Hydrogen at the focus of a hard spheroid

Let r₁ and r₂ be the distances from z = −1.5 and z = 1.5 on the axis. An electron is kept to r₁ + r₂ < 4.5, with ψ = 0 on the boundary and H = −½∇² − 1/r₂, in atomic units. Enclose E, the lowest level with L_z = 1, in the 3D continuum.

Bounds are rounded outwards (lower ones down, upper ones up), as are the least and greatest ratios before they are added. Gaps come from the printed numbers.

Removing the wall gives E ≥ −1/8. The ball of radius 0.75 about the nucleus fits inside, so a local-energy bound in it gives E ≤ 15.46. The ball of radius 3.75 contains the cavity, so a local-energy bound in it gives E ≥ 0.1999.

With ξ, η = (r₁ ± r₂)/3 and ψ = (x + iy) f(ξ)g(η), 2r₁r₂(H − ε)ψ/ψ = α(ξ) + β(η), where
  αf = (1 − ξ²)f″ − 4ξf′ − (4.5εξ² + 3ξ)f,
  βg = (η² − 1)g″ + 4ηg′ + (4.5εη² − 3η)g.
For positive f and g that vanish at the wall, min α + min β ≥ 0 proves E ≥ ε, and max α + max β ≤ 0 proves E ≤ ε, since (H − ε)ψ/ψ then has one sign (Barta). Put ξ = 1 + ½t in f and η = 1 − 2t in g, with derivatives in t from now on. When a quotient's numerator and denominator are expanded in t^j(1 − t)^(n − j), it is a weighted mean of the ratios of their coefficients.

At ε = 2.3:
  αf = −(4t + t²)f″ − (8 + 4t)f′ − (13.35 + 11.85t + 2.5875t²)f, and a finite α needs f″(1) = −(12/5)f′(1),
  f = (1 − t)(12 − 8t + t²) = 12 − 20t + 9t² − t³,
  α = (−0.2 − 11.4t + 32.4t² + 8.85t³ − 2.5875t⁴)/(12 − 8t + t²),
  with ratios −0.2/12 ≈ −0.017, −12.2/40 ≈ −0.305, −3/49 ≈ −0.061, 38.65/26 ≈ 1.487, 27.0625/5 ≈ 5.413.
  βg = −(t − t²)g″ − (2 − 4t)g′ + (7.35 − 35.4t + 41.4t²)g,
  g = 2 + 6t − 4t² − 7t³ + 6t⁵ − 2t⁶,
  β = (2.7 + 21.3t − 115t² + 212.55t³ − 97.8t⁴ + 78.3t⁵ − 335.1t⁶ + 319.2t⁷ − 82.8t⁸)/(2 + 6t − 4t² − 7t³ + 6t⁵ − 2t⁶),
  with ratios 2.7/2 ≈ 1.350, 42.9/22 ≈ 1.950, 109.7/94 ≈ 1.167, 121.05/207 ≈ 0.585, 174.45/255 ≈ 0.684, 409.3/178 ≈ 2.299, 236.4/68 ≈ 3.476, 36.15/13 ≈ 2.781, 3.35/1 ≈ 3.350.
Since −0.31 + 0.58 > 0, E ≥ 2.3.

At ε = 2.9:
  αf = −(4t + t²)f″ − (8 + 4t)f′ − (16.05 + 14.55t + 3.2625t²)f,
  f = (1 − t)(12 − 7t − t² + t³) = 12 − 19t + 6t² + 2t³ − t⁴,
  α = (−40.6 + 21.75t + 6.75t² − 6.6625t³ − 11.2875t⁴ − 3.2625t⁵)/(12 − 7t − t² + t³),
  with ratios −40.6/12 ≈ −3.383, −181.25/53 ≈ −3.420, −312.25/91 ≈ −3.431, −261.9125/76 ≈ −3.446, −120.3625/31 ≈ −3.883, −33.3125/5 ≈ −6.663.
  βg = −(t − t²)g″ − (2 − 4t)g′ + (10.05 − 46.2t + 52.2t²)g,
  g = 3 + 11t − 2t² − 30t³ + 9t⁴ + 20t⁵ − 10t⁶,
  β = (8.15 + 27.95t − 31.7t² − 354.9t³ + 1024.05t⁴ − 560.8t⁵ − 1094.7t⁶ + 1506t⁷ − 522t⁸)/(3 + 11t − 2t² − 30t³ + 9t⁴ + 20t⁵ − 10t⁶),
  with ratios 8.15/3 ≈ 2.717, 93.15/35 ≈ 2.661, 392.15/159 ≈ 2.466, 498.25/357 ≈ 1.396, 322.8/424 ≈ 0.761, 787.05/269 ≈ 2.926, 157.85/89 ≈ 1.774, 26.55/15 ≈ 1.770, 2.05/1 ≈ 2.050.
Since −3.38 + 2.93 < 0, E ≤ 2.9.

Polynomials fitted to flatten α and β do better, and are checked exactly. Numerical solutions guide the fits and each ε. The ranges are taken at ε ≈ E, and gaps are relative to the rise 2.73 above the free level.
degree | range of α | range of β | lower | upper | relative gap | seconds
2 | 11 | 5.4 | 1.9 | 5.1 | 1.2 | 0.09
3 | 1.2 | 2.4 | 2.3 | 3.6 | 0.48 | 0.1
4 | 0.20 | 0.88 | 2.52 | 2.74 | 0.081 | 0.1
6 | 9.5e-4 | 0.063 | 2.603 | 2.615 | 0.0044 | 0.09
8 | 2.8e-6 | 0.0026 | 2.60838 | 2.60887 | 1.8e-4 | 0.1
11 | 2.0e-11 | 7.2e-6 | 2.6086185 | 2.6086199 | 5.1e-7 | 0.2
15 | 9.5e-15 | 1.2e-9 | 2.60861917932 | 2.60861917956 | 8.8e-11 | 0.2
α and β approach the separation constants −1.701 and 1.701 (uncertified).

Scaling the wall and both foci together:
focus's z | lower | upper
1.05 | 5.73841 | 5.73842
1.35 | 3.30521 | 3.30522
1.5 | 2.60861 | 2.60862
2.1 | 1.18589 | 1.18590